Is there a gap in a qutrit chain with the moves 01 ↔ 10, 11 ↔ 20 and 12 ↔ 21?

Each site of an infinite chain has the states |0⟩, |1⟩, |2⟩, and H = Σhᵢ, where hᵢ acts on 2 consecutive sites as P₁ + P₂ + P₃ + P₄, with orthogonal projectors on
P₁: |01⟩ − 2|10⟩
P₂: |11⟩ − 2|20⟩
P₃: |12⟩ − |21⟩
P₄: |22⟩
Bound Δ, the infimum of the positive spectrum over all finite defects and domain walls between zero-energy states.

All bounds are rounded outwards (lower ones down, upper ones up). The percentage width comes from the printed bounds, as does the percentage after “at least”, which is rounded down.

The moves conserve the count N(1) + 2N(2). Up to period 3, the repeating pattern on which no term acts is 0.

Upper bounds. H maps a finite defect in such patterns only to other shapes and positions of it, and any positive level among these is at least Δ (z is the Bloch phase per step, tried at ±1). A search of hundreds of defects for low levels gave this example:
- …000 1 000… only hops, in steps of 1. On it 5H = 5 − 2z − 2z⁻¹. At z = 1 this is 1/5.

On 3 sites, h₁+h₂ splits the strings on which it acts into connected classes:
001 010 100: [[1,−2,0], [−2,5,−2], [0,−2,4]]/5, eigenvalues 0, 3/5, 7/5
011 020 101 110 200: [[2,−2,−2,0,0], [−2,4,0,0,0], [−2,0,5,−2,0], [0,0,−2,5,−2], [0,0,0,−2,4]]/5, characteristic polynomial x(625x⁴ − 2500x³ + 3525x² − 2050x + 404), eigenvalues 0, 0.416, 0.863, 1.14, 1.58
012 021 102: [[7,−5,−4], [−5,5,0], [−4,0,8]]/10, characteristic polynomial x(10x² − 20x + 9), eigenvalues 0, (10 − √10)/10, (10 + √10)/10
022: 1
111 120 201 210: [[4,−4,−4,0], [−4,13,0,−5], [−4,0,10,−4], [0,−5,−4,13]]/10, characteristic polynomial 125x⁴ − 500x³ + 625x² − 250x + 2, eigenvalues 0.00817, 0.872, 1.13, 1.99
112 121 202 211 220: [[7,−5,−4,0,0], [−5,10,0,−5,0], [−4,0,8,0,0], [0,−5,0,7,−4], [0,0,0,−4,18]]/10, characteristic polynomial (x − 1)(100x⁴ − 400x³ + 475x² − 150x + 4), eigenvalues 0.0293, 0.445, 1, 1.55, …
122 212 221: [[3,−1,0], [−1,2,−1], [0,−1,3]]/2, eigenvalues 1/2, 3/2, 2
222: 2

Lower bounds. Let εₘ be the least nonzero level of m consecutive terms with open ends. Terms more than 1 apart commute, so their products are ≥ 0, and ‖h‖ ≤ 1. Squaring the block and adding its translates, as Knabe did, then gives Δ ≥ (mεₘ − 1)/(m − 1), which no length below makes positive. More flexibly, a semidefinite program makes Σᵢⱼhᵢhⱼ/(m − |i − j|) − γΣhᵢ/m + Y⊗1 − 1⊗Y ≥ 0 on the block, where Y acts on the excited states of m − 1 terms, within each class of strings that they connect. Over all translates Y cancels and only distant products are missing, so H² ≥ γH and Δ ≥ γ.
m | largest matrix | εₘ ≥ | in the class of | unknowns in Y | γ | seconds
2 | 5 | 0.00816 | 111 | 4 | fails (≈ −0.51) | 0.03
3 | 12 | 0.00676 | 0111 | 49 | 0.0383 | 0.08
4 | 30 | 0.00644 | 00111 | 362 | 0.0775 | 0.2
5 | 76 | 0.00636 | 000111 | 2611 | 0.100 | 4
6 | 196 | 0.00634 | 0000111 | – | not run | 0.1

What mattered at m = 4. Each version of that inequality is limited by a worst block state (uncertified), whose products at distance 0, 1, … add up to about the best γ, in units of its energy. With Y = 0 it has <1, 2, 51, 47% of its energy on successive terms, whereas Y forces equal shares.
version | % of its energy in the leading parts of h | products by distance | γ
Y = 0 | P₃: 42, P₁: 30, P₂: 28 | 1.000, −1.342, 0.030, 0.001 | none
no products beyond distance 1 | P₃: 67, P₁: 19, P₂: 10, P₄: 4 | 1.000, −1.039 | none
full | P₃: 65, P₁: 19, P₂: 9, P₄: 7 | 1.0000, −1.0071, 0.0714, 0.0133 | 0.0775

So 0.100 ≤ Δ ≤ 1/5, a width of 50% of the upper bound. The level ε₆ ≤ 0.00635, with ≈0, ≈0, <1, 2, 51, 47% of its energy on successive terms, lies at least 93% below Δ: the ends put it inside the bulk gap.